Freezing one spin at a time: a lower bound for a seven-site cluster with 11 bonds in the attractive Hubbard model

The seven sites have one orbital each, and the 11 bonds are 1–2–3–4–5–6, 1–3, 1–5, 1–7, 2–5, 2–7 and 3–7. The Hamiltonian is H = −t Σ hᵢⱼ + U Σ nᵢ↑nᵢ↓, where hᵢⱼ = Σσ (c†ᵢσ cⱼσ + h.c.) hops along a bond. Here t = 1 and U = −4, so energies are in units of t.

We bound E₀, the lowest energy of this finite lattice model with six electrons, from below using only 7×7 matrices.

Bounds are rounded outwards (lower ones down, upper ones up), unless marked “about”. Gaps and percentages come from the printed numbers.

The one-electron levels are −3.533, −1.116, −0.375, 0.477, 1, 1.218 and 2.328, so six free electrons close a shell below a gap of 0.852. Minimizing the one-body part and the interaction separately gives about −22.05. From above, the best determinant found gives −16.661 and a Lanczos vector of spin 0 over 1225 determinants gives E₀ ≤ −17.449, a correlation energy of 0.788.

Every multiplet has a state with three electrons of each spin. Write H = H↑ + H↓, where H↑ has the up spins' one-body terms and half of the interaction. The down electrons don't move in H↑ (a Falicov–Kimball model), so its minimum is found by freezing them on three sites, lowering those by 2, and filling the lowest three levels. H↓ has the same minimum. There are 35 patterns, in 25 symmetry classes, and all were bounded in interval arithmetic in <0.01 s. These are the lowest eight and the highest two. A bond is cut if just one of its ends holds a frozen electron.

frozen on | equivalent patterns | bonds cut | moving electrons there | energy ≥
{3, 4, 5} | 1 | 6 | 2.22 | −8.9627
{4, 5, 7} | 1 | 7 | 2.26 | −8.9048
{1, 4, 6} | 2 | 7 | 2.28 | −8.8753
{4, 6, 7} | 1 | 6 | 2.23 | −8.8592
{1, 4, 5} | 2 | 6 | 2.18 | −8.7891
{3, 4, 6} | 1 | 5 | 2.15 | −8.7580
{4, 5, 6} | 1 | 3 | 1.99 | −8.7558
{5, 6, 7} | 1 | 6 | 2.32 | −8.6789
{1, 2, 3} | 1 | 6 | 1.65 | −7.7534
{1, 2, 7} | 1 | 5 | 2.31 | −7.6356

With {3, 4, 5} frozen, the filled levels are −4.575, −2.481 and −1.907, and the next is 0.000. Before rounding, the filled levels add up to the table's first energy, so E₀ ≥ 2×(−8.9627) = −17.9254. That closes 90% of the distance from −22.05 to the upper bound and leaves 60% of the correlation energy.

Nothing yet makes the frozen and the moving electrons share one density, as the two spins do at Sᶻ = 0 in any multiplet. Adding Σ wᵢ(nᵢ↑ − nᵢ↓) to H↑ and subtracting it from H↓ leaves H unchanged, and keeps the halves mirror images. A moving electron now pays wᵢ and a frozen one −wᵢ. The table gives mean densities per spin and site for the pattern above, each rounded on its own, and tuned values of w, with w₁ = 0.

equivalent sites | frozen | moving | trial state | w
1, 2 | 0 | 0.23 | 0.27 | 0
3 | 1 | 0.62 | 0.32 | −0.05
4 | 1 | 0.85 | 0.85 | −0.69
5 | 1 | 0.75 | 0.50 | −0.4
6 | 0 | 0.11 | 0.49 | −0.54
7 | 0 | 0.21 | 0.29 | −0.02

lowest patterns now | bonds cut | filled levels' sum ≥ | Σw over the pattern | energy ≥
{3, 5, 7} | 9 | −9.3013 | −0.47 | −8.8313
{1, 4, 6} | 7 | −10.0608 | −1.23 | −8.8308
{3, 4, 5} | 6 | −9.9690 | −1.14 | −8.8290
{4, 5, 7} | 7 | −9.9382 | −1.11 | −8.8282
{1, 3, 5} | 8 | −9.2535 | −0.45 | −8.8035
{4, 6, 7} | 6 | −10.0207 | −1.25 | −8.7707

So E₀ ≥ 2×(−8.8313) = −17.6626, and the gap shrinks by 55%, to 27% of the correlation energy. For other U and electron numbers N the same steps give:

U | N | a lowest pattern at w = 0 | bonds cut | E₀ ≥ | with tuned w | E₀ ≤ (determinant)
0.5 | 6 | {1, 2, 7} | 5 | −9.603 | −9.370 | −9.333
2 | 6 | {1, 2, 6} | 7 | −8.404 | −7.811 | −7.243
4 | 6 | {1, 6, 7} | 6 | −7.338 | −6.581 | −5.336
8 | 6 | {1, 6, 7} | 6 | −6.183 | −5.347 | −3.697
16 | 6 | {1, 6, 7} | 6 | −5.249 | −4.439 | −2.848
−4 | 2 | {1} | 4 | −8.361 | −8.217 | −7.838
−4 | 4 | {5, 7} | 7 | −13.656 | −13.370 | −12.444
−4 | 8 | {3, 4, 5, 6} | 5 | −21.481 | −21.024 | −20.114
−4 | 10 | {3, 4, 5, 6, 7} | 6 | −24.099 | −23.899 | −22.973
−4 | 12 | {1, 2, 3, 4, 6, 7} | 4 | −26.650 | −26.291 | −25.874